Rydberg blockade on a 12-site patch of the kagome lattice, at detuning Δ = 1.5

12 atoms sit on a triangular grid of spacing 1 (dots are empty):
   .   1   .
 2   3   4   5
   6   .   7
 8   9  10  11
   .  12   .
A radius of 2.3 blockades 45 pairs. No such pair may be doubly excited. In units of half the Rabi frequency, H = −Σ σˣᵢ − Δk on the allowed configurations, where k counts excited atoms and Δ = 1.5. Bound the lowest energy E₀.

Bounds, including those on Hψ/ψ, ⟨k⟩ and the cliques' levels, are rounded outwards (lower ones down, upper ones up). Widths come from the printed bounds.

Keeping the blockade only inside the cliques {1,2,3}, {4,5,7,11}, {6,8,9,10,12} enlarges the space, which can only lower the energy. Each clique is then a superatom whose drive grows as √size, with lowest level −(1.5 + √(2.25 + 4×5))/2 > −3.109, −(1.5 + √(2.25 + 4×4))/2 > −2.887 and −(1.5 + √(2.25 + 4×3))/2 > −2.638, so E₀ ≥ −3.109 − 2.887 − 2.638 = −8.634.

Off-diagonal elements are ≤ 0, so E₀ ≥ min Hψ/ψ for any ψ > 0 (Barta). The N(k) configurations with k excitations leave at most F(k) atoms free to be excited. Take ψ = 0.72ᵏ. Then Hψ/ψ (last column) is lowest for an excited set that leaves the most free:
k | N | such a set | its free atoms | F | −k/0.72 − 1.5k − 0.72F ≥
0 | 1 | {} | {1…12} | 12 | −8.64
1 | 12 | {1} | {8…12} | 5 | −6.49
2 | 21 | {1,8} | {11} | 1 | −6.5
3 | 2 | {1,8,11} | {} | 0 | −8.67
So this ψ gives E₀ ≥ −8.67. From above, ψ = 0.65ᵏ weights the rows by N×0.4225ᵏ ≈ 1, 5.07, 3.75, 0.151. The unrounded weights give ⟨k⟩ ≥ 1.305, so E₀ ≤ −(1.5 + 2/0.65)⟨k⟩ ≤ −5.97.

Now let ψ be any function of k. Barta gives E₀ ≥ −6.94 if every ratio r(k) = ψ(k+1)/ψ(k) has F(k)r(k) ≤ 6.94 − 1.5k − k/r(k−1). Rounding each down:
  r(0) = 6.94/12 → 0.578
  r(1) = (6.94 − 1.5 − 1/0.578)/5 → 0.741
  r(2) = (6.94 − 3 − 2/0.741)/1 → 1.24
and finally 6.94 − 4.5 − 3/1.24 ≈ 0.021 ≥ 0. This is a tridiagonal eigenproblem with squared off-diagonals (k+1)F(k) = 12, 10, 3. Rayleigh's upper bound replaces F(k) by its mean (k+1)N(k+1)/N(k), giving 12, 2²×21/12 ≈ 7.00, 3²×2/21 ≈ 0.857.

Or each excited atom brings its own factor:
atoms | neighbours | factor | true occupation ≈
1, 2, 5, 8, 11, 12 | 1: {2…7} | 0.98 | 0.28
3, 4, 6, 7, 9, 10 | 3: {1,2,4…10} | 0.28 | 0.02
Of the 36 configurations, none is worse than the first of these three:
  {5,6} excited, none free: −3 − 1/0.98 − 1/0.28 ≥ −7.592
  {1,8,11} excited, none free: −4.5 − 3/0.98 ≥ −7.562
  none excited, all free: −6×0.98 − 6×0.28 ≥ −7.560
So E₀ ≥ −7.592, against −8.67 with one factor.

Barta's and Rayleigh's bounds, each optimized separately, with parameters counted after symmetry and widths relative to the 1.923988 that driving provably gains below −4.5:
  ψ(k), from the two tridiagonal eigenvalues (3 parameters): [−6.9335, −6.1358], 41%
  a factor per excited atom (2 parameters): [−7.5654, −6.2611], 68%
  × a function of k (4 parameters): [−6.5352, −6.3638], 8.9%
  × a factor per free atom (6 parameters): [−6.423989, −6.423988], <0.001%
  eigenvector (all 36 configurations): [−6.423989, −6.423988]

Elsewhere ψ(k) gives [−2.28, −2.18] at Δ = −4, [−4.85, −4.39] at Δ = 0, [−7.89, −6.99] at Δ = 2 and [−60.16, −60.04] at Δ = 20. For large Δ the ends approach −3Δ − 3/Δ and −3Δ − 0.857/Δ.